The best order of 4 unequal parallel dipoles in a linear harmonic trap

4 classical particles move on the x axis: 1 of kind A (moment q = 1, trap energy 0.5x² − 0.5x), 2 of kind B (moment q = 1, trap energy 0.5x² − 0.2x) and 1 of kind C (moment q = 3, trap energy 1.5x² − 0.6x). A pair at distance r adds qq′/r³. Find the order in the ground state, and enclose its energy E₀.

Bounds, including the cost of other orders, are rounded outwards (lower ones down, upper ones up), and the closest rival's energy down and its slack up. Percentages come from the printed bounds.

In a fixed order each pair energy is convex in x′ − x, so it lies above its tangent at trial positions, a constant force 3qq′/r⁴. The particles then decouple. With G the net force on one from the others and the linear term, minimizing kx²/2 − Gx, where k = q, gives E ≥ E_trial − Σ (kx − G)²/(2k) for that whole order. Take BCBA at −1.65, −0.15, 1.21, 2.38. For each later particle, a row gives the distance, the pair energy and the force on that particle.
B₁ | 1.5, 0.8889, 1.778 | 2.86, 0.0427, 0.045 | 4.03, 0.0153, 0.011
C₂ | 1.36, 1.1926, 2.631 | 2.53, 0.1853, 0.22
B₃ | 1.17, 0.6244, 1.601
particle | G | kx | slack
B₁ | −1.634 | −1.65 | 0.00013
C₂ | −0.473 | −0.45 | 8.8×10⁻⁵
B₃ | 1.275 | 1.21 | 0.0021
A₄ | 2.332 | 2.38 | 0.0012
The rows' pair energies sum to 0.9469 + 1.3779 + 0.6244, and the trap adds 3.9473. The minimum for BCBA is therefore in [6.8929, 6.8965].

trial for BCBA | lower | upper | gap/E₀
equal spacing 1.3 from −1.55, matched to the equilibrium | 4.7 | 7.2 | 36%
equilibrium rounded to 0.1 | 6.53 | 6.93 | 5.8%
equilibrium rounded to 0.01 | 6.8929 | 6.8965 | 0.052%
equilibrium rounded to 0.001 | 6.896168 | 6.896182 | 0.00020%

The closest rival, BBCA, taken at −1.85, −0.72, 0.63, 2.17, has the unbalanced forces −0.039, 0.007, 0.057, −0.015, so it can't go below its energy less its slack, 6.9585 − 0.0015 = 6.957. Certifying all 12 orders at their equilibria, in interval arithmetic, took under 0.01 s.
rank | order | spacings | E, at least
1 | BCBA | 1.50, 1.36, 1.16 | 6.896179
2 | BBCA | 1.13, 1.35, 1.54 | 6.9583
3 | BCAB | 1.50, 1.37, 1.12 | 7.238
4 | BACB | 1.14, 1.33, 1.48 | 7.812
5 | CBBA | 1.31, 1.02, 1.13 | 7.866
6 | ACBB | 1.45, 1.34, 1.13 | 8.08
7 | ABCB | 1.10, 1.33, 1.48 | 8.14
8 | CBAB | 1.31, 1.03, 1.09 | 8.20
9 | CABB | 1.32, 1.00, 1.10 | 8.50
10 | BBAC | 1.11, 1.02, 1.29 | 8.58
11 | BABC | 1.11, 1.00, 1.29 | 8.88
12 | ABBC | 1.08, 1.00, 1.29 | 9.21
The first equilibrium's energy is at most 6.896180. So 6.896179 ≤ E₀ ≤ 6.896180, and the ground state is BCBA. Any other order costs at least 0.062 more, about 0.90% of E₀.